Free energy of the five-state Potts ferromagnet on the honeycomb lattice

The infinite honeycomb lattice has sites A and B in each cell (x,y). The bonds are A–B, A–B(−1,0), A–B(0,−1) and their translates, where a bare letter means cell 0. Each site has one of the colours a, b, c, d, e, and δᵢⱼ is 1 for equal colours and 0 otherwise. The Boltzmann weight has a factor 3^δᵢⱼ for each bond. Z sums these weights on a box of N sites with free boundaries. Bound p = lim (ln Z)/N, which is −βf per site.

Bounds are rounded outwards (lower ones down, upper ones up). Gaps and percentages come from the printed numbers.

The best product state found is uniform. By Gibbs–Bogoliubov, p is at least any state's entropy plus its mean log weight, here ln 5 + (3/10) ln 3, so p ≥ 1.9390.

Order the sites by y, then x, then letter, and write the weight as a product of one factor W per site, which depends on that site and on a few earlier ones, its shield. Summing over the last site turns its W into a number R(shield), and so on backwards, so each site multiplies Z by between min R and max R. Moving a positive factor from some sites in one W to their translates in another leaves p unchanged, and can make R more even. Each site is numbered 0, and its shield 1, 2, … is the first k of its list, but always includes those before the semicolon, with which it interacts.
A: B(−1,0), B(0,−1); B(1,−1), B(2,−1), B(3,−1), B(−2,0), B(4,−1)
B: A; B(1,−1), B(−1,0), B(2,−1), B(3,−1), B(−2,0), B(4,−1)
Shield states are listed up to permuting the colours.

With nothing moved, only the sites that interact with site 0 matter.
A: W = 3^(δ₀₁ + δ₀₂), so R(aa) = 9 + 4 = 13, R(ab) = 2×3 + 3 = 9.
B: W = 3^δ₀₁, and R = 3 + 4 = 7 always.
Hence 9 × 7 ≤ e^(2p) ≤ 13 × 7, and 2.071 ≤ p ≤ 2.256.

At k = 2, move factors from 1,2 of A to 0,2 of B.
A: W = 3^(δ₀₁ + δ₀₂) · (7/10)^δ₁₂, so R(aa) = 63/10 + 4×7/10 = 91/10, R(ab) = 2×3 + 3 = 9.
B: W = 3^δ₀₁ · (10/7)^δ₀₂, so R(aa) = 30/7 + 4 = 58/7, R(ab) = 3 + 10/7 + 3 = 52/7.
Hence 9 × 52/7 ≤ e^(2p) ≤ 91/10 × 58/7, and 2.101 ≤ p ≤ 2.162.

At k = 3, move factors from 1,2 of A to 0,2 of B; 2,3 of A to 3,0 of B; 1,2 of B to 0,3 of A and 1,3 of B to 0,1 of A.
A: W = 3^(δ₀₁ + δ₀₂) · (24/35)^δ₁₂ · (27/28)^δ₂₃ · (73/65)^δ₀₃ · (88/87)^δ₀₁, so R(aaa) = 6.7603 + 4×0.6612 ≈ 9.405, R(aab) = 6.242 + 0.770 + 3×0.686 = 9.070, R(aba) = 3.408 + 3.000 + 3 = 9.408, R(abb) = 2.9261 + 3.2489 + 3×0.9643 ≈ 9.068, R(abc) = 3.0345 + 3.0000 + 1.1231 + 2 ≈ 9.158.
B: W = 3^δ₀₁ · (35/24)^δ₀₂ · (28/27)^δ₀₃ · (65/73)^δ₁₂ · (87/88)^δ₁₃, so R(aaa) = 3.9939 + 4×0.8803 ≈ 7.515, R(aab) = 3.8955 + 0.9234 + 3×0.8904 ≈ 7.490, R(aba) = 3.0758 + 1.4418 + 3×0.9886 ≈ 7.483, R(abb) = 3.000 + 1.512 + 3 = 7.512, R(abc) = 3.000 + 1.458 + 1.037 + 2 = 7.495.
Hence, rounding outwards, 9.067 × 7.483 ≤ e^(2p) ≤ 9.408 × 7.516, and 2.108 ≤ p ≤ 2.130.

At k = 4, move factors from 1,2 of A to 0,2 of B; 1,3 of A to 0,4 of B; 2,3 of A to 3,0 of B; 1,2 of B to 0,3 of A; 1,3 of B to 0,1 of A and 1,4 of B to 0,4 of A.
A: W = 3^(δ₀₁ + δ₀₂) · (11/16)^δ₁₂ · (28/29)^δ₁₃ · (57/59)^δ₂₃ · (73/65)^δ₀₃ · (84/83)^δ₀₁ · (100/99)^δ₀₄, so R(aaaa) = 6.6263 + 4×0.6413 = 9.1915, R(aaab) = 9.1317, R(aaba) = 9.1599, R(aabb) = 9.1045, R(aabc) = 9.1036, R(abaa) = 9.1186, R(abab) = 9.1146, R(abac) = 3.2922 + 2.8966 + 0.9753 + 2×0.9655 = 9.0951, R(abba) = 9.1162, R(abbb) = 9.1194, R(abbc) = 9.0963, R(abca) = 9.1899, R(abcb) = 9.1895, R(abcc) = 9.1706, R(abcd) = 9.1693.
B: W = 3^δ₀₁ · (16/11)^δ₀₂ · (29/28)^δ₀₄ · (59/57)^δ₀₃ · (65/73)^δ₁₂ · (83/84)^δ₁₃ · (99/100)^δ₁₄, so R(aaaa) = 7.5587, R(aaab) = 7.5245, R(aaba) = 7.5409, R(aabb) = 7.5112, R(aabc) = 7.5101, R(abaa) = 3.1461 + 1.4229 + 3×0.9782 = 7.5036, R(abab) = 7.5211, R(abac) = 7.5051, R(abba) = 7.5366, R(abbb) = 3.0000 + 1.5594 + 3 = 7.5594, R(abbc) = 7.5413, R(abca) = 7.5208, R(abcb) = 7.5416, R(abcc) = 7.5266, R(abcd) = 7.5253.
Hence, rounding outwards, 9.0950 × 7.5035 ≤ e^(2p) ≤ 9.1916 × 7.5594, and 2.1115 ≤ p ≤ 2.1206.

Next, arbitrary moved factors are optimized for each side separately, the lower one by a local search. The upper bound is then the Markov entropy decomposition, which replaces the entropy per site by that of a site given its shield. Gaps are relative to Δ = p − 1.9390, the gain over uniformly random states, which is 0.176 at the midpoint of the best bounds.
k | shield states | p ≥ | p ≤ | gap/Δ | time
1 | 3 | 2.071 | 2.256 | 105% | 0.05 s
2 | 4 | 2.102 | 2.159 | 32% | 0.05 s
3 | 10 | 2.111 | 2.130 | 11% | 0.05 s
4 | 30 | 2.1146 | 2.1166 | 1.1% | 0.06 s
5 | 104 | 2.1148 | 2.1165 | 0.97% | 0.09 s
6 | 404 | 2.11520 | 2.11541 | 0.12% | 0.2 s
7 | 1,710 | 2.11523 | 2.11538 | 0.085% | 2 s

Adding B(2,−1) for A and B(2,−1) for B at k = 4 divides the gap by 9.5, while adding B(3,−1) for A and B(3,−1) for B at k = 5 removes 15% of it. The Bethe approximation, 2.1141, lies 0.64% of Δ below the best lower bound. At k = 6, the upper bound is 2.256 with nothing moved, no better with one-site factors, 2.11744 with pairs, 2.11545 with triples and 2.11541 with four-site factors, as with all factors.

The local distribution that attains the k = 7 upper bound has, uncertified, ⟨δᵢⱼ⟩ = 0.434, against 0.200 in the product state. With the weight 3^(δᵢⱼ) changed to w^(δᵢⱼ), w = 20/7 gives p ≤ 2.08410 and w = 63/20 gives p ≤ 2.14765. As p is convex in ln w, with slope (3/2)⟨δᵢⱼ⟩, chords to p ≥ 2.11523 prove 0.425 ≤ ⟨δᵢⱼ⟩ ≤ 0.443, averaged over bonds. For the entropy s = p − (3/2)⟨δᵢⱼ⟩ ln(3) that means 1.385 ≤ s ≤ 1.416, out of ln 5 = 1.609.